Casimir bounds for Fe₇V as a sulfide-bridged trigonal prism with both ends capped

Site 1 is V³⁺ (s = 1); sites 2, 3, 4, 8 are Fe²⁺ (s = 2); sites 5, 6, 7 are Fe³⁺ (s = 5/2). H = Σ J Sᵢ·Sⱼ over 15 bonds (model values, cm⁻¹):
J = 400 on 5–6, 5–7, 6–7
J = 200 on 1–2, 1–3, 1–4
J = 150 on 2–3, 2–4, 2–5, 3–4, 3–6, 4–7, 5–8, 6–8, 7–8
Bound E₀, the lowest of its 405,000 energies, by splitting H into solvable pieces.

Bounds, including those in the coupled state's steps, are rounded outwards (lower ones down, upper ones up). Gaps, the slack and its shares come from the printed numbers.

If H is a sum of pieces, E₀ is at least the sum of their lowest eigenvalues. S(A) sums the spins on the sites A, so S(A)² = Σ s(s+1) + 2Σ Sᵢ·Sⱼ. Two such spins of sizes a and b, coupled to c (written a ⊗ b → c), have S(A)·S(B) = [c(c+1) − a(a+1) − b(b+1)]/2. Images are under the 6 symmetries generated by (3 4)(6 7) and (2 3)(5 6).

Minimizing each bond, E₀ ≥ −3×200×1×(2 + 1) − 3×150×2×(2 + 1) − 6×150×2×(5/2 + 1) − 3×400×(5/2)×(5/2 + 1) = −21300. That would need S₅·S(2,6,7,8) = −2×7 − 2×8.75 = −31.5, below its minimum −25.

A star is a site with some of its neighbours. A linear program shares the couplings among stars:
  150 S₅·S(2,6,7,8) ≥ −150×(5/2)×(9 + 1) = −3750; likewise S₆·S(3,5,7,8) and S₇·S(4,5,6,8)
  125 S₁·S(2,3,4) ≥ −125×1×(6 + 1) = −875
  75 S₂·S(1,3,4) ≥ −75×2×(5 + 1) = −900; likewise S₃·S(1,2,4) and S₄·S(1,2,3)
  50 S₅·S(6,7) ≥ −50×(5/2)×(5 + 1) = −750; likewise S₆·S(5,7) and S₇·S(5,6)
Pairs in several pieces get their full J: 125 + 75 = 200 on 1–2; 2×75 = 150 on 2–3; 2×150 + 2×50 = 400 on 5–6 (and pairs equivalent by symmetry). So E₀ ≥ −3×3750 − 875 − 3×900 − 3×750 = −17075. No weights do better: ⟨Sᵢ·Sⱼ⟩ = −7/3 on 1–2, 1–3, 1–4; −29/6 on 2–3, 2–4, 3–4; −5 on 2–5, 3–6, 4–7, 5–8, 6–8, 7–8; −7.5 on 5–6, 5–7, 6–7 obeys all such inequalities at this energy. But it makes S(5,6,7,8)² = 32.25 + 2×(−3×7.5 − 3×5) = −42.75, below its minimum 0.75.

Adding triangles and tetrahedra:
  75 S(1,2,3,4)² ≥ 0
  75 S(5,6,7,8)² ≥ 75×(1/2)×(3/2) = 56.25
  50 S₂·S(1,5) ≥ −50×2×(7/2 + 1) = −450; likewise S₃·S(1,6) and S₄·S(1,7)
  125 S(5,6,7)² ≥ 125×(1/2)×(3/2) = 93.75
  100 S₂·S₅ ≥ −100×2×(5/2 + 1) = −700; likewise S₃·S₆ and S₄·S₇
Pairs in several pieces get their full J: 150 + 50 = 200 on 1–2; 100 + 50 = 150 on 2–5; 250 + 150 = 400 on 5–6 (and pairs equivalent by symmetry). Subtract the squares' s(s+1) terms, 75×2 + 300×6 + 600×8.75 = 7200. So E₀ ≥ 56.25 − 3×450 + 93.75 − 3×700 − 7200 = −10500. Bicliques such as S(1,2)·S(3,4) gain nothing.

S(A)², S(B)² and S(A)·S(B) commute, so mixed pieces are solvable too, bonded or not:
  6 S₈·S(1…7) + 29 S(1…7)² is least at 2 ⊗ 1/2 → 3/2: 6×(−1.5) + 29×0.75 = 12.75
  70 S(5,6,7)·S(2,3,4,8) + 118 S(5,6,7)² + 8 S(2,3,4,8)² is least at 1/2 ⊗ 2 → 3/2: 70×(−1.5) + 118×0.75 + 8×6 = 31.5
  22 S₅·S(2,6,7,8) + 5 S(2,6,7,8)² is least at 5/2 ⊗ 5 → 5/2: 22×(−15) + 5×30 = −180 [3 images]
  −6 S₈·S(1,2,3,4) + 5 S(1,2,3,4)² is least at 2 ⊗ 1 → 3: −6×2 + 5×2 = −2
  −26 S₂·S(6,7,8) + 8 S(6,7,8)² is least at 2 ⊗ 3 → 5: −26×6 + 8×12 = −60 [3 images]
  −58 S₅·S(1,3,4) + 33 S(1,3,4)² is least at 5/2 ⊗ 2 → 9/2: −58×5 + 33×6 = −92 [3 images]
  −54 S₂·S(6,7) + 18 S(6,7)² is least at 2 ⊗ 3 → 5: −54×6 + 18×12 = −108 [3 images]
Pairs in several pieces get their full J: 2×66 + 58 + 10 = 200 on 1–2; 58 − 58 = 0 on 1–5; 6 − 6 = 0 on 1–8; 66 + 58 + 16 + 10 = 150 on 2–3; 70 + 58 + 22 = 150 on 2–5; 70 + 58 + 10 − 26 − 54 − 58 = 0 on 2–6; 16 + 10 + 6 − 6 − 26 = 0 on 2–8; 236 + 58 + 36 + 2×22 + 16 + 10 = 400 on 5–6; 70 + 22 + 2×16 + 2×10 + 6 = 150 on 5–8 (and pairs equivalent by symmetry). Subtract the squares' s(s+1) terms, 386×6 + 133×2 + 627×8.75 = 8068.25. So E₀ ≥ 12.75 + 31.5 − 3×180 − 2 − 3×60 − 3×92 − 3×108 − 8068.25 = −9346.

Any state's mean energy bounds E₀ from above. A collinear state with 3, 4, 5, 8 down frustrates 1–2, 3–4, 5–8, 6–7 and gives −2×2500 − 5×750 − 2×600 − 2×400 + 400 + 600 + 750 + 2500 = −6500. In a coupled state Sᵢ acts as gᵢS(A) (projection theorem), with g = 1 at first. Joining A to B adds the energy K times the product S(A)·S(B), where K = Σ J gᵢgⱼ over the bonds between them:
  Align S(2,8) to 4: g = 1/2.
  Align S(4,6) to 9/2: g = 4/9 for s = 2 and 5/9 for s = 5/2.
  S₃ with S(4,6), 2 ⊗ 9/2 → 5/2: product (8.75 − 6 − 24.75)/2 = −11, K = 150×(4/9) + 150×(5/9) = 150, energy −1650; g scales by (6 − 11)/8.75 = −4/7 and 11/7.
  S₁ with S(2,8), 1 ⊗ 4 → 3: product (12 − 2 − 20)/2 = −5, K = 200×(1/2) = 100, energy −500; g scales by (2 − 5)/12 = −1/4 and 5/4.
  S(3,4,6) with S₇, 5/2 ⊗ 5/2 → 1: product (2 − 8.75 − 8.75)/2 = −7.75, K = 150×(44/63) + 400×(55/63) = 28600/63, energy < −3518.2; g scales by 1/2 and 1/2.
  S(3,4,6,7) with S₅, 1 ⊗ 5/2 → 3/2: product (3.75 − 2 − 8.75)/2 = −3.5, K = 400×(55/126) + 400×(1/2) = 23600/63, energy −11800/9; g scales by (2 − 3.5)/3.75 = −2/5 and 7/5.
  S(1,2,8) with S(3…7), 3 ⊗ 3/2 → 3/2: product (3.75 − 12 − 3.75)/2 = −6, K = 14255/63, energy −28510/21.
So E₀ ≤ −1650 − 500 − 3518.2 − 11800/9 − 28510/21 < −8336.9, with S = 3/2.

method | certified E₀ | relative gap to −8857.6
15 bonds | ≥ −21300.0 | 140%
+ 74 stars | ≥ −17075.0 | 93%
+ 10 triangles and tetrahedra | ≥ −10500.0 | 19%
+ 9 bicliques | ≥ −10500.0 | 19%
15 pieces as above | ≥ −9346.0 | 5.5%
best mixed pieces found (0.2 s) | ≥ −9313.7 | 5.1%
SDP, ⟨O†O⟩ ≥ 0 for O linear in the spins (9 moments, <0.1 s) | ≥ −10270.2 | 16%
SDP, O quadratic (100 moments, <0.1 s) | ≥ −9071.3 | 2.4%
collinear | ≤ −6500.0 | 27%
coupled | ≤ −8336.9 | 5.9%
matrix-product state (80 multiplets kept, S = 3/2, 2 s) | ≤ −8857.6 | 0

Uncertified ⟨Sᵢ·Sⱼ⟩, averaged over images, in the matrix-product state (coupled state in brackets): −0.68 (−0.85) on 1–2, −2.22 (−1.60) on 2–3, −5.61 (−5.59) on 2–5, −3.83 (−3.35) on 5–6, −0.72 (−1.28) on 5–8. The last split's slack, −8857.6 + 9346 = 488.4, divides among its pieces by how far their means in that state (from unrounded correlations) exceed their minima:
piece | mean | minimum | share with images
−54 S₂·S(6,7) + 18 S(6,7)² | −66.5 | −108 | 25%
−58 S₅·S(1,3,4) + 33 S(1,3,4)² | −52.6 | −92 | 24%
70 S(5,6,7)·S(2,3,4,8) + 118 S(5,6,7)² + 8 S(2,3,4,8)² | 127 | 31.5 | 20%
−26 S₂·S(6,7,8) + 8 S(6,7,8)² | −35 | −60 | 15%
22 S₅·S(2,6,7,8) + 5 S(2,6,7,8)² | −160 | −180 | 12%
−6 S₈·S(1,2,3,4) + 5 S(1,2,3,4)² | 9 | −2 | 2%
6 S₈·S(1…7) + 29 S(1…7)² | 17.4 | 12.75 | 1%
Rounding makes the shares total 99%.